Effective mass along ∇x from the ground state's density, in a hexagonal lattice with plane group p31m

In the infinite continuum, H = −∇² + (∇²√ρ)/√ρ has ground state √ρ, where

ρ = 1 − 0.15 C₁ + 0.06 C₂ − 0.15 C₃
C₁ = cos x + cos y + cos(x − y)
C₂ = sin(2x − y) − sin(x − 2y) − sin(x + y)
C₃ = cos 2x + cos 2y + cos(2x − 2y)

The coordinates are the phases of the reciprocal basis vectors, in which ∇² = ∂x² + ∂x∂y + ∂y². For small k along ∇x the lowest band is φ|k|². Bound φ = m/m*, which is also a mean-field condensate's superfluid fraction at this density.

Bounds are rounded outwards (lower ones down, upper ones up). Percentages come from the printed numbers.

For periodic u, the state √ρ exp(iκ(x + u)) has energy κ²J, where J = ⟨ρ|∇(x + u)|²⟩ is a mean over the cell. The best u is exact to order κ², so φ = min J. Subdividing the cell proves 0.09 ≤ ρ ≤ 1.46, so φ ≥ 0.09. By Cauchy–Schwarz, any conserved current also gives a lower bound. A uniform one gives φ ≥ 1/⟨1/ρ⟩ ≥ 0.85. At fixed x, ρ averages to 1 − 0.15 cos x − 0.15 cos 2x, so the best u(x) gives the harmonic mean of that, φ ≤ 0.975.

Any u has a residual r = ∇·ρ∇(x + u), and correcting it would lower J by exactly ⟨r (−∇·ρ∇)⁻¹ r⟩. Replacing ρ there by its extremes puts the minimum between J − R/0.09 and J − R/1.46, where R = ⟨r (−∇²)⁻¹ r⟩. These 22 waves are needed, with −∇²f = tf:

wave | t | mean square
f₁ = sin x | 1 | 1/2
f₂ = sin y + sin(x − y) | 1 | 1
f₃ = cos(2x − y) − cos(x + y) | 3 | 1
f₄ = sin 2x | 4 | 1/2
f₅ = sin 2y + sin(2x − 2y) | 4 | 1
f₆ = cos y − cos(x − y) | 1 | 1
f₇ = sin(2x − y) + sin(x + y) | 3 | 1
f₈ = cos 2y − cos(2x − 2y) | 4 | 1
f₉ = cos(3x − y) − cos(2x + y) | 7 | 1
f₁₀ = sin(3x − y) + sin(2x + y) | 7 | 1
f₁₁ = cos(3x − 2y) − cos(x + 2y) | 7 | 1
f₁₂ = sin(3x − 2y) + sin(x + 2y) | 7 | 1
f₁₃ = cos(2x − 3y) − cos(x − 3y) | 7 | 1
f₁₄ = sin(2x − 3y) − sin(x − 3y) | 7 | 1
f₁₅ = sin 3x | 9 | 1/2
f₁₆ = sin 3y + sin(3x − 3y) | 9 | 1
f₁₇ = sin(4x − 2y) + sin(2x + 2y) | 12 | 1
f₁₈ = cos(4x − y) − cos(3x + y) | 13 | 1
f₁₉ = cos(4x − 3y) − cos(x + 3y) | 13 | 1
f₂₀ = cos(3x − 4y) − cos(x − 4y) | 13 | 1
f₂₁ = sin 4x | 16 | 1/2
f₂₂ = sin 4y + sin(4x − 4y) | 16 | 1

∇x·∇C₁ = −f₁ − 0.5 f₂, ∇x·∇C₂ = 1.5 f₃ and ∇x·∇C₃ = −2 f₄ − f₅. So u = 0 has r = 0.15 f₁ + 0.075 f₂ + 0.09 f₃ + 0.3 f₄ + 0.15 f₅ and R = 0.15²×(1/2)/1 + 0.075²×1/1 + 0.09²×1/3 + 0.3²×(1/2)/4 + 0.15²×1/4 ≈ 0.03645, giving 0.595 ≤ φ ≤ 0.976, which gains nothing from below. Next vary u in f₁, f₂, f₄ and f₅.

−∇·(C₁∇f₁) = (1/4) f₂ + f₄ + (3/4) f₇
−∇·(C₂∇f₁) = (1/4) f₆ − (1/2) f₈ − (5/4) f₉
−∇·(C₃∇f₁) = (1/2) f₁ + f₁₂ + (3/2) f₁₅
−∇·(C₁∇f₂) = (1/2) f₁ − (1/4) f₂ + f₅ + (3/4) f₇
−∇·(C₂∇f₂) = (1/4) f₆ − (1/2) f₈ − (5/4) f₁₁ + (5/4) f₁₃
−∇·(C₃∇f₂) = (1/2) f₂ + f₁₀ − f₁₄ + (3/2) f₁₆
−∇·(C₁∇f₄) = f₁ + (3/2) f₇ + (5/2) f₁₀ + 3 f₁₅
−∇·(C₂∇f₄) = (1/2) f₆ + 2 f₁₁ − (7/2) f₁₈
−∇·(C₃∇f₄) = f₅ + 3 f₁₇ + 4 f₂₁
−∇·(C₁∇f₅) = f₂ + (3/2) f₇ + (5/2) f₁₂ + (5/2) f₁₄ + 3 f₁₆
−∇·(C₂∇f₅) = (1/2) f₆ + 2 f₉ + 2 f₁₃ − (7/2) f₁₉ + (7/2) f₂₀
−∇·(C₃∇f₅) = 2 f₄ − f₅ + 3 f₁₇ + 4 f₂₂

With coefficients c₁, c₂, c₄ and c₅, J = 1 − 0.15 c₁ − 0.15 c₂ − 0.3 c₄ − 0.3 c₅ + 0.4625 c₁² − 0.075 c₁c₂ − 0.15 c₁c₄ + 0.9625 c₂² − 0.3 c₂c₅ + 2 c₄² − 0.3 c₄c₅ + 4.15 c₅². Near its minimum, u = 0.18 f₁ + 0.09 f₂ + 0.09 f₄ + 0.04 f₅ has J ≈ 0.9603 and
r = 0.00375 f₁ + 0.001125 f₂ + 0.09 f₃ − 0.021 f₄ + 0.011 f₅ − 0.00795 f₆ + 0.059625 f₇ + 0.0081 f₈ + 0.0087 f₉ + 0.04725 f₁₀ − 0.00405 f₁₁ + 0.042 f₁₂ − 0.01155 f₁₃ + 0.0015 f₁₄ + 0.081 f₁₅ + 0.03825 f₁₆ + 0.0585 f₁₇ + 0.0189 f₁₈ + 0.0084 f₁₉ − 0.0084 f₂₀ + 0.054 f₂₁ + 0.024 f₂₂.
Then R ≈ 0.00564 (its largest parts being 48% from f₃, 21% from f₇ and 6.5% from f₁₅), so 0.897 ≤ φ ≤ 0.957. The best u has the symmetry of ∇x·∇ρ, and all such waves up to a cutoff give:

symmetrized waves in u | J ≤ | φ ≥ | φ ≤ | width/(1 − φ) | time
8 with t ≤ 4 | 0.957 | 0.932 | 0.955 | 48% | 0.7 ms
19 with t ≤ 12 | 0.9538 | 0.9455 | 0.9533 | 16% | 0.6 ms
43 with t ≤ 25 | 0.9527 | 0.9514 | 0.9526 | 2.5% | 0.7 ms
95 with t ≤ 52 | 0.95242 | 0.95229 | 0.95241 | 0.25% | 6 ms
210 with t ≤ 117 | 0.9523882 | 0.9523827 | 0.9523879 | 0.011% | 13 ms
415 with t ≤ 229 | 0.95238697 | 0.95238683 | 0.95238696 | 0.00027% | 18 ms

So 1.04999337 ≤ m*/m ≤ 1.04999352. Second order in ρ − 1 gives 1 − 0.03645, which is provably too high, by about 23% of 1 − φ.

Changing the modulation gives:

ρ | second order | certified φ
1 − 0.075 C₁ + 0.03 C₂ − 0.075 C₃ | 0.9909 | [0.9900, 0.9901]
1 + 0.075 C₁ − 0.03 C₂ + 0.075 C₃ | 0.9909 | [0.9913, 0.9914]
1 + 0.06 C₂ − 0.15 C₃ | 0.9804 | [0.9792, 0.9793]
1 − 0.15 C₁ − 0.15 C₃ | 0.9663 | [0.9554, 0.9555]
1 − 0.15 C₁ + 0.06 C₂ | 0.9804 | [0.9792, 0.9793]